Delsarte–Yudin and Cohn–Woo three-point bounds for 14 particles on the sphere S⁷ with the long-range repulsion −r

N = 14 classical particles lie on the unit sphere in ℝ⁸, and r is the chord between two. The energy E sums −r over all 91 pairs, and E₀ is its minimum.

Bounds are rounded outwards (lower ones down, upper ones up). The percentages that pairs and triples leave or close come from the printed bounds.

With t = x·y = 1 − r²/2, a pair has f(t) = −(2 − 2t)^(1/2). The zonal polynomials of S⁷ are P₁ = t, P₂ = (8t² − 1)/7, P₃ = (10t³ − 3t)/7, P₄ = (40t⁴ − 20t² + 1)/21, … By the addition theorem, each structure factor S_k = 1 + (1/7) Σ_pairs P_k(t) is a sum of squares. For h = Σ c_k P_k,
E = 98 c₀ − 7 h(1) + Σ_pairs (f − h) + 7 Σ_(k≥1) c_k S_k,
so E₀ ≥ 98 c₀ − 7 h(1) if h ≤ f and c₁, c₂, … ≥ 0.

Where should h touch f? The uniform moments are ⟨t^j⟩ = 0, 1/8, 0, … If S₁ to S_m vanished, a particle's 13 partners would have Σ t^j = 14⟨t^j⟩ − 1 = −1, 3/4, −1, … up to j = m. Rule m, the Gauss or Radau quadrature for these sums, puts w partners at each root t of a polynomial. As f's derivatives are nonnegative, its Hermite interpolant there is an h ≤ f. Each has c_k ≥ 0, and proves E₀ ≥ 7 Σ w f. The last column is the rule's own 1 + Σ w P_(m+1)(t), which no real configuration can make negative. All entries are calculated from the unrounded t and w.
m | polynomial | t (w) | f(t) | lower bound | S_(m+1)
1 | 13t + 1 | −1/13 (13) | −1.468 | −133.552 | −0.77
2 | (t + 1)(48t + 1) | −1 (0.74), −0.021 (12.26) | −2.000, −1.429 | −133.0043 | 0.36
At m = 3, 20t² + 28t + 1 has a root outside (−1, 1). Rule 2 has S₄ = 2.3, S₅ = 0.19, S₆ = 1.5, S₇ = 0.29, S₈ = 1.9, and nothing negative up to k = 14, so by duality those degrees add nothing.

For an explicit h of degree 2, round the nodes to −1, 0, 0 (doubled where h is tangent). Calculated unrounded and shown to 6 decimals, f's divided differences are
order 0: −2, −1.414214, −1.414214
order 1: 0.585786, 0.707107
order 2: 0.12132
h = −2 + 0.585786(t + 1) + 0.12132(t + 1)t
= −1.414214 + 0.707107t + 0.12132t²
= −1.399049 + 0.707107 P₁ + 0.106155 P₂.
Here f − h = (t + 1)t² f⁽³⁾(ξ)/6 ≥ 0, h(1) = −0.58579 and E₀ ≥ −133.007.

Could real particles follow rule 2? Call its shells A, B. The polynomials ℓ_a = Σ ℓ_ak P_k that are 1 on shell a and 0 on the others are −0.0213 − 1.0213 P₁, 1.0213 + 1.0213 P₁. Sums of their products would be uniform averages, so a pair in shell c, at t, would carry 14 Σ ℓ_ak ℓ_bk P_k(t)/n_k − ℓ_a(1)δ_bc − ℓ_b(1)δ_ac triangles with the other sides a and b, where n_k = 1, 8 counts harmonics. The table uses the unrounded t and ℓ.
ab on c | Gram determinant | count
AA on A | −4 | 0.266
AB on A | −1.042 | −0.522
BB on A | −0.002 | 12.777
AA on B | −1.042 | −0.032
AB on B | −0.002 | 0.776
BB on B | 0.999 | 10.479
The count is negative for AB on A and AA on B. The count is positive, although a negative determinant forbids the triangle, for AA on A, BB on A and AB on B.

For three distinct particles x, y, z let u = x·y, v = x·z, p = y·z − uv and q = (1 − u²)(1 − v²). The zonal polynomials of the azimuths about x become Q₀ = 1, Q₁ = p, Q₂ = (7p² − q)/6, Q₃ = (3p³ − pq)/2, Q₄ = (33p⁴ − 18p²q + q²)/16, Q₅ = (143p⁵ − 110p³q + 15pq²)/48, … Averaged over triples, M_k[i, j] = 12⟨u^i v^j Q_k⟩ + ⟨u^(i+j) (1 − u²)^k⟩ is positive semidefinite, by the same addition theorem, and the Gram determinant requires q ≥ p². A semidefinite program adds this up to total degree D, and interval arithmetic verifies its bound.
D | moments | nearest shells t (w) with w > 0.06, uncertified | lower bound | seconds
4 | 10 | −1 (0.7), −0.04 (9.6), 0.04 (2.7) | −132.9883 | 0.05
6 | 22 | −0.93 (0.9), −0.07 (2.9), 0.0009 (9.2) | −132.9747 | 0.2
8 | 40 | −1 (0.6), −0.42 (1), 0 (11.4) | −132.9636 | 0.3
10 | 66 | −1 (0.6), −0.42 (1), 0 (11.4) | no gain | 0.5
12 | 101 | −1 (0.6), −0.42 (1), 0 (11.4) | no gain | 0.6

The best of 1000 numerical descents has, numerically, 2 kinds of site (8 + 6). Its pairs lie at t = −1 (×4), −1/2 (×6), 0 (×81), where f = −2.000, −1.732, −1.414. Its verified energy gives −132.9636 ≤ E₀ ≤ −132.9436. Random positions average −126.429, so the correlation energy (the amount that the upper bound saves) is 6.515. Pairs alone leave 0.93% of the correlation energy. Triples close 26.4% of that at D = 4, 48.8% at D = 6, 67.1% at D = 8, 67.1% at D = 10 and 67.1% at D = 12, leaving 0.31%.

At D = 6 the gain over pairs (uncertified) falls to 11% without M₁ and 17% without M₂. It stays above 95% without any one of q ≥ p², M₀ and M₃. At D = 10, S₁ to S₄ are 0, 0.016, 0.48, 2.1 in the relaxed optimum (where 0 means under 10⁻⁴) and 0, 0.041, 0.46, 2.1 in the trial. On the trial, the certificate's slack comes from M₂ (98%) and smaller terms (2%). No pair's slack can exceed the gap, so interval bounds on it show that a ground state has every r ≥ 0.61.